Beyond T2 with three-electron density matrices: ClAlO with Al–O at 2.7 Å, (8e, 8o)

The model geometry is linear, with these bond lengths in Å: Al–O 1.60; Al–Cl 2.07. From there Al–O is set to 2.7 Å, the pieces moving rigidly. H is the Coulomb Hamiltonian of 8 electrons in the 8 natural orbitals of a ¹A₁ CASSCF/def2-SVP solution, with 15 inner orbitals (9 a₁, 3 b₁, 3 b₂) kept full. This finite model is defined by its integrals in double precision, and its lower bounds say nothing about the continuum.

Orbitals (C2v labels; main atomic weights):
1 (a₁): σ(Al–Cl); Cl 3p 65%, Al 3s 16%
2 (b₁), 3 (b₂): O 2pπ
4 (a₁): σ(Al–O); Al 3s 45%, O 2p 36%
5 (a₁): σ*(Al–O); O 2p 63%, Al 3s 29%
6 (b₁), 7 (b₂): Al 3pπ
8 (a₁): σ*(Al–Cl); Al 3p 46%, Cl 3p 12%, non-valence 27%

The determinant Φ with occupations |22220000⟩ lies at −775.7877 hartree. E is H's lowest singlet eigenvalue, in millihartree (mEh) from there, and −E will be called the correlation energy. How much of the gap that the two-electron conditions leave do the four three-electron conditions close, and which of them matter?

Energy bounds are rounded outwards (lower ones down, upper ones up). The gaps and percentages that follow come from the printed numbers, except the last sentence's shares, which are rounded to add up to 100%.

⟨H⟩ is linear in the one- and two-electron density matrices (the moments), so its minimum under conditions that every state obeys is a lower bound, here certified in interval arithmetic. The minimizing moments are called the optimum. With annihilators a, occupations n = a†a and their total N, ⟨B†B⟩ ≥ 0 for any linear combination B of monomials aa (D), a†a† (Q) or a†a (G). For aaa (T1) or a†aa (T2), the three-electron terms cancel in ⟨B†B + BB†⟩ ≥ 0. The moments are spin-invariant, and obey the sum rules ⟨X(N − 8)⟩ = ⟨XS_z⟩ = 0 for X = 1 or a†a.

Full CI (492 ¹A₁ functions) gives a state Ψ with the leading weights |22220000⟩ 0.763, |22111010⟩ 0.046, |21211100⟩ 0.046, |22202000⟩ 0.043, |22022000⟩ 0.016, |20222000⟩ 0.016. Ψ proves E ≤ −162.730 and is numerically exact, so a lower bound's gap to that is its own slack. With two-electron moments alone:
conditions | E ≥ | gap | gap over −E | seconds
DQG | −183.1 | 20.37 | 13% | 0.1
DQG+T1 | −175.03 | 12.30 | 7.6% | 0.2
DQG+T1+T2 | −165.69 | 2.96 | 1.8% | 1.6

T1 and T2 each ask only that a sum of two squares be positive. With three-electron moments as further unknowns, each square can be held positive alone: ⟨B†B⟩ ≥ 0 for B of type aaa (D3) and a†a†a† (Q3), which add up to T1, and a†aa (E3) and a†a†a (F3), which add up to T2. The sum rules, now also with X = a†a†aa, tie the 56 electron triples to the 28 pairs. The unknowns grow from 352 to 4,488, and the new conditions are matrices of these sizes, by spatial symmetry.
operators | a₁ | a₂ | b₁ | b₂
D3, Q3, spin 1/2 | 52 | 32 | 42 | 42
D3, Q3, spin 3/2 | 12 | 16 | 14 | 14
E3, F3, spin 1/2 | 160 | 96 | 128 | 128
E3, F3, spin 3/2 | 64 | 48 | 56 | 56

Each line below adds some of them to DQG+T1+T2. An eigenvalue is the least value of a condition's mean square over B with coefficients of norm 1, and the last column has those below −10⁻⁵ of the conditions left out, at the optimum found. That optimum is uncertified. Its three-electron moments do not enter ⟨H⟩ and need not be unique, so one violated inequality can sometimes be mended at no cost, even where the whole condition cannot.
added | E ≥ | gap over −E | share of the DQG+T1+T2 gap closed | seconds | eigenvalues
D3 and Q3 | −165.67 | 1.8% | 0.7% | 58 | E3 −0.018, F3 −0.024
E3 | −163.255 | 0.32% | 82% | 67 | D3 −0.00003, Q3 −0.0013, F3 −0.0025
F3 | −163.227 | 0.31% | 83% | 101 | D3 −0.00094, Q3 −0.00007, E3 −0.0016
E3 and F3 | −162.976 | 0.15% | 92% | 262 | D3 −0.00001, Q3 −0.00004
all four | −162.967 | 0.15% | 92% | 173 | –

With D3 and Q3, the optimum violates F3, for example on orbitals 1 [σ(Al–Cl)], 2 [O 2pπ], 5 [σ*(Al–O)] and 6 [Al 3pπ]. Take B₁ = a†₁↓a†₂↑a₅↓ and B₂ = a†₁↓a†₅↑a₆↓.
rounded mean of | Ψ | optimum
B₁†B₁ = (1−n₁↓)(1−n₂↑)n₅↓ = n₅↓ − n₁↓n₅↓ − n₂↑n₅↓ + n₁↓n₂↑n₅↓ | 0.0002 | 0.0003
B₂†B₂ = (1−n₁↓)(1−n₅↑)n₆↓ | 0.0002 | 0.0002
B₁†B₂ = −(1−n₁↓)a†₅↑a†₅↓a₆↓a₂↑ | 0.0000 | 0.0008
In the last column the cross term's size exceeds the Cauchy–Schwarz limit √(0.0003×0.0002) = 0.0002. For B = B₁ − B₂, ⟨B†B⟩ = 0.0003 + 0.0002 − 2×0.0008 = −0.0011, against 0.0004 in Ψ. T2 lets this pass, because the optimum's ⟨BB†⟩ is about 0.95, which makes up for it. Imposing this 2×2 block alone gains next to nothing.

With E3, the optimum violates F3, for example on orbitals 1 [σ(Al–Cl)], 2, 3 [O 2pπ] and 6 [Al 3pπ]. Take B₁ = a†₁↓a†₃↑a₂↓, B₂ = a†₁↑a†₃↑a₆↑ and B₃ = a†₁↑a†₃↑a₂↑.
rounded mean of | Ψ | optimum
B₁†B₁ = (1−n₁↓)n₂↓(1−n₃↑) = n₂↓ − n₁↓n₂↓ − n₂↓n₃↑ + n₁↓n₂↓n₃↑ | 0.000281 | 0.000235
B₂†B₂ = (1−n₁↑)(1−n₃↑)n₆↑ | 0.000051 | 0.000121
B₃†B₃ = (1−n₁↑)n₂↑(1−n₃↑) | 0.000273 | 0.000089
B₁†B₂ = −(1−n₃↑)a†₁↑a†₂↓a₆↑a₁↓ | −0.000001 | 0.000037
B₁†B₃ = −(1−n₃↑)a†₁↑a†₂↓a₂↑a₁↓ | 0.000000 | −0.000094
B₂†B₃ = (1−n₁↑)(1−n₃↑)a†₆↑a₂↑ | 0.000064 | 0.000112
For B = B₁ − 2B₂ + 2B₃, the last column gives ⟨B†B⟩ = 0.000235 + 4×0.000121 + 4×0.000089 − 4×0.000037 − 4×0.000094 − 8×0.000112 = −0.000345, against 0.001069 in Ψ. T2 lets this pass, because the optimum's ⟨BB†⟩ is about 3.7, which makes up for it. Imposing this 3×3 block alone gains next to nothing.

With F3, the optimum violates E3, for example on orbitals 6, 7 [Al 3pπ] and 8 [σ*(Al–Cl)]. Take B₁ = a†₆↓a₈↓a₇↑ and B₂ = a†₆↓a₈↑a₇↓.
rounded mean of | Ψ | optimum
B₁†B₁ = (1−n₆↓)n₇↑n₈↓ = n₇↑n₈↓ − n₆↓n₇↑n₈↓ | 0.00021 | 0.00017
B₂†B₂ = (1−n₆↓)n₇↓n₈↑ | 0.00022 | 0.00006
B₁†B₂ = (1−n₆↓)a†₇↑a†₈↓a₈↑a₇↓ | 0.00000 | 0.00019
In the last column the cross term's size exceeds the Cauchy–Schwarz limit √(0.00017×0.00006) = 0.00010. For B = B₁ − B₂, ⟨B†B⟩ = 0.00017 + 0.00006 − 2×0.00019 = −0.00015, against 0.00043 in Ψ. T2 lets this pass, because the optimum's ⟨BB†⟩ is about 0.092, which makes up for it. Imposing this 2×2 block alone gains next to nothing.

The optima can be compared with Ψ. In this selection, n with no arrow counts both spins, and S is an orbital's spin.
rounded mean of | Ψ | all four | DQG+T1+T2 | DQG
n₁ | 1.990 | 1.990 | 1.990 | 1.986
n₂, n₃ | 1.866 | 1.865 | 1.856 | 1.837
n₄ | 1.752 | 1.751 | 1.738 | 1.720
n₅ | 0.304 | 0.305 | 0.323 | 0.375
n₆, n₇ | 0.107 | 0.108 | 0.114 | 0.116
n₈ | 0.009 | 0.009 | 0.009 | 0.012
a†₅↑a†₅↓a₄↓a₄↑ | −0.206 | −0.207 | −0.208 | −0.236
a†₅↑a†₅↓a₂↓a₂↑ | −0.113 | −0.112 | −0.102 | −0.102
a†₆↑a†₆↓a₂↓a₂↑ | −0.069 | −0.070 | −0.073 | −0.099
S₄·S₅ | −0.042 | −0.043 | −0.043 | −0.044
S₂·S₆ | −0.042 | −0.043 | −0.044 | −0.043

So −162.967 ≤ E ≤ −162.730. The three-electron conditions divide the gap by about 2.96/0.237 = 12, for 108 times the run time. What is left is the sum of the certificate's squares in Ψ. In the one found, before rounding, E3 holds 50%, F3 holds 46% and Q3 holds 4%.